One electron on the bare nuclei of C₅H₅NO (SMILES Oc1cccnc1)

The 12 nuclei of C₅H₅NO are fixed by this idealized Z-matrix, in bohr and degrees:
O1
C2 O1 2.55
C3 C2 2.6 O1 122
C4 C3 2.65 C2 119 O1 180
C5 C4 2.6 C3 118 C2 0
N6 C5 2.55 C4 124 C3 0
C7 N6 2.55 C5 116 C4 0
H8 O1 1.85 C2 109 C3 0
H9 C3 2.05 C2 122 O1 0
H10 C4 2.05 C3 121 C2 180
H11 C5 2.05 C4 121 C3 180
H12 C7 2.05 C2 121 O1 0
One nonrelativistic electron in ℝ³ has H = −½Δ − Σ Zᵢ/rᵢ in atomic units. We enclose the deepest levels of this ion, C₅H₅NO⁴⁹⁺.

Bounds are rounded outwards (lower ones down, upper ones up). Percentages come from the printed numbers.

Near a nucleus Z, the other 11 attract by Φ + U₁ + U₂ + …, where the multipole Uₗ has the angular mean square (Mₗrˡ)²/(2l+1), so M₁ is the field. Its 1s level should be near e = −Z²/2 − Φ. Distances are shown rounded, but all sums use them unrounded.
O1: Φ = 6/2.55 + 6/4.50 + 6/6.89 + 6/7.68 + 7/6.82 + 6/4.43 + 1/1.85 + 1/5.06 + 1/8.59 + 1/9.72 + 1/4.92 ≈ 8.877, so e ≈ −40.877. The fields, 0.92 from C2, 0.31 from C7, 0.30 from C3, 0.29 from H8 and 7 more, combine to M₁ = 1.80; M₂ = 0.480 and M₃ = 0.203.
C2: Φ = 8/2.55 + 6/2.6 + 6/4.52 + 6/5.13 + 7/4.54 + 6/2.59 + 1/3.61 + 1/4.08 + 1/6.40 + 1/7.18 + 1/4.04 ≈ 12.867, so e ≈ −30.867. The fields, 1.2 from O1, 0.90 from C7, 0.89 from C3, 0.34 from N6 and 7 more, combine to M₁ = 0.438; M₂ = 0.739 and M₃ = 0.355.
C3: Φ = 8/4.50 + 6/2.6 + 6/2.65 + 6/4.50 + 7/5.27 + 6/4.46 + 1/4.55 + 1/2.05 + 1/4.10 + 1/6.39 + 1/6.34 ≈ 11.619, so e ≈ −29.619. The fields, 0.89 from C2, 0.85 from C4, 0.39 from O1, 0.30 from C7 and 7 more, combine to M₁ = 1.52; M₂ = 0.567 and M₃ = 0.247.
C4: Φ = 8/6.89 + 6/4.52 + 6/2.65 + 6/2.6 + 7/4.55 + 6/5.12 + 1/7.18 + 2×1/4.06 + 1/2.05 + 1/7.17 ≈ 11.029, so e ≈ −29.029. The fields, 0.89 from C5, 0.85 from C3, 0.34 from N6, 0.29 from C2 and 7 more, combine to M₁ = 1.61; M₂ = 0.520 and M₃ = 0.250.
C5: Φ = 8/7.68 + 6/5.13 + 6/4.50 + 6/2.6 + 7/2.55 + 6/4.33 + 1/8.52 + 1/6.35 + 1/4.06 + 1/2.05 + 1/6.14 ≈ 11.156, so e ≈ −29.156. The fields, 1.1 from N6, 0.89 from C4, 0.32 from C7, 0.30 from C3 and 7 more, combine to M₁ = 1.64; M₂ = 0.580 and M₃ = 0.281.
N6: Φ = 8/6.82 + 6/4.54 + 6/5.27 + 6/4.55 + 2×6/2.55 + 1/8.14 + 1/7.32 + 1/6.39 + 1/3.89 + 1/3.88 ≈ 10.586, so e ≈ −35.086. The fields, 0.92 from C5, 0.92 from C7, 0.29 from C2, 0.29 from C4 and 7 more, combine to M₁ = 1.89; M₂ = 0.523 and M₃ = 0.248.
C7: Φ = 8/4.43 + 6/2.59 + 6/4.46 + 6/5.12 + 6/4.33 + 7/2.55 + 1/5.96 + 1/6.35 + 1/7.17 + 1/6.15 + 1/2.05 ≈ 11.887, so e ≈ −29.887. The fields, 1.1 from N6, 0.90 from C2, 0.41 from O1, 0.32 from C5 and 7 more, combine to M₁ = 1.52; M₂ = 0.646 and M₃ = 0.283.

Cutting space into disjoint balls and their exterior, with Neumann conditions, lowers every level. For a nucleus alone in a ball of radius d, the slopes of hydrogen's regular s and p solutions at Zd give floors, in units of Z²: O (d = 0.9) has its first two levels above −0.501×64 and −0.167×64; N (d = 0.8) has its first two levels above −0.503×49 and −0.181×49; C (d = 0.8) has its first two levels above −0.509×36 and −0.193×36; H (d = 0.6) has no level under −2.557. In C2's ball the others attract by at most Σ Z/(distance − 0.8) ≈ 8/1.75 + 6/1.8 + 6/3.72 + 6/4.33 + 7/3.74 + 6/1.79 + 1/2.81 + 1/3.28 + 1/5.60 + 1/6.38 + 1/3.24, which rounds up to 17.5. The exterior's potential is harmonic, so it is lowest on some ball's surface. For each ball, here are that attraction, the floors under its first two levels, and the floor under the potential on its surface.
ball | others | first | second | surface
O1 | 11.9 | −44.0 | −22.6 | −20.8
C2 | 17.5 | −35.9 | −24.5 | −25.0
C3 | 15.3 | −33.7 | −22.3 | −22.8
C4 | 14.5 | −32.9 | −21.5 | −22.0
C5 | 14.9 | −33.3 | −21.9 | −22.4
N6 | 13.9 | −38.6 | −22.8 | −22.7
C7 | 15.9 | −34.3 | −22.9 | −23.4
H8 (the worst H) | 14.3 | −16.9 | – | −16.0
So at most 7 levels lie under ρ = −25, set by C2's surface, and the ground energy is at least −44, against −1250 for the united atom.

With that count, Temple's lower bound lies about σ²/(−25 − e) under the energy of a trial function with variance σ². A plain 1s has σ² ≈ M₁²/Z² + 9M₂²/2Z⁴ + 45M₃²/Z⁶. The factor 1 + Σ Uₗ(1/(lZ²) + r/((l+1)Z)), over l ≤ L, cancels those multipoles and gains about 9M₁²/4Z⁴ + 15M₂²/2Z⁶ + 525M₃²/8Z⁸.
O1: σ² ≈ 1.80²/64 + 0.480²/910 + 0.203²/5825 ≈ 0.051, and with every remainder bounded it is at most 0.051, costing 0.051/15.9 = 0.0032. Polarizing gains 0.0018 + 6.6×10⁻⁶ + 1.6×10⁻⁷, and leaves σ² ≤ 0.00038, 3.6×10⁻⁵, 2.6×10⁻⁵ for L = 1, 2, 3.
C2: σ² ≈ 0.438²/36 + 0.739²/288 + 0.355²/1037 ≈ 0.0073, and with every remainder bounded it is at most 0.0075, costing 0.0075/5.87 = 0.0013. Polarizing gains 0.00033 + 8.8×10⁻⁵ + 4.9×10⁻⁶, and leaves σ² ≤ 0.0022, 0.00015, 1.5×10⁻⁵ for L = 1, 2, 3.
C3: σ² ≈ 1.52²/36 + 0.567²/288 + 0.247²/1037 ≈ 0.065, and with every remainder bounded it is at most 0.066, costing 0.066/4.62 = 0.014. Polarizing gains 0.0040 + 5.2×10⁻⁵ + 2.4×10⁻⁶, and leaves σ² ≤ 0.0016, 0.00023, 0.00015 for L = 1, 2, 3.
C4: σ² ≈ 1.61²/36 + 0.520²/288 + 0.250²/1037 ≈ 0.073, and with every remainder bounded it is at most 0.074, costing 0.074/4.03 = 0.018. Polarizing gains 0.0045 + 4.3×10⁻⁵ + 2.4×10⁻⁶, and leaves σ² ≤ 0.0014, 0.00026, 0.00018 for L = 1, 2, 3.
C5: σ² ≈ 1.64²/36 + 0.580²/288 + 0.281²/1037 ≈ 0.076, and with every remainder bounded it is at most 0.077, costing 0.077/4.16 = 0.019. Polarizing gains 0.0047 + 5.4×10⁻⁵ + 3.1×10⁻⁶, and leaves σ² ≤ 0.0017, 0.00031, 0.00020 for L = 1, 2, 3.
N6: σ² ≈ 1.89²/49 + 0.523²/534 + 0.248²/2614 ≈ 0.073, and with every remainder bounded it is at most 0.074, costing 0.074/10.1 = 0.0073. Polarizing gains 0.0033 + 1.7×10⁻⁵ + 7.0×10⁻⁷, and leaves σ² ≤ 0.00067, 0.00012, 8.6×10⁻⁵ for L = 1, 2, 3.
C7: σ² ≈ 1.52²/36 + 0.646²/288 + 0.283²/1037 ≈ 0.066, and with every remainder bounded it is at most 0.066, costing 0.066/4.89 = 0.013. Polarizing gains 0.0040 + 6.7×10⁻⁵ + 3.1×10⁻⁶, and leaves σ² ≤ 0.0019, 0.00027, 0.00016 for L = 1, 2, 3.

Lehmann's method treats the 7 functions together: if (H−λ)(H−ρ) is negative on the span of m of them, m levels lie between λ and ρ. Terms between sites are bounded by Cauchy–Schwarz. This and Ritz's upper bounds take 1.0 s of interval arithmetic. The table has each level's enclosure without polarization, its widths before rounding as L grows, and the best enclosure.
level | near | L=0 | widths at L=1, 2, 3 | best | width/Φ
1 | O1 | [−40.8800, −40.8767] | 2×10⁻⁵, 2×10⁻⁶, 1×10⁻⁶ | [−40.878548, −40.878546] | 2×10⁻⁵%
2 | N6 | [−35.0937, −35.0863] | 7×10⁻⁵, 1×10⁻⁵, 7×10⁻⁶ | [−35.089687, −35.089679] | 8×10⁻⁵%
3 | C2 | [−30.8679, −30.8666] | 0.0004, 3×10⁻⁵, 4×10⁻⁶ | [−30.867046, −30.867041] | 4×10⁻⁵%
4 | C7 | [−29.901, −29.887] | 0.0004, 5×10⁻⁵, 3×10⁻⁵ | [−29.89151, −29.89147] | 0.0003%
5 | C3 | [−29.634, −29.619] | 0.0003, 5×10⁻⁵, 3×10⁻⁵ | [−29.62316, −29.62312] | 0.0003%
6 | C5 | [−29.175, −29.156] | 0.0004, 8×10⁻⁵, 6×10⁻⁵ | [−29.16121, −29.16114] | 0.0006%
7 | C4 | [−29.047, −29.028] | 0.0004, 7×10⁻⁵, 5×10⁻⁵ | [−29.03339, −29.03332] | 0.0006%

The C levels spread over at least 1.83, from C2 up to C4. To more digits C5's e is in [−29.1564063, −29.1564062], so level 6 lies between 0.00473 and 0.00481 below it. The balls' −44 was 7.6% too low.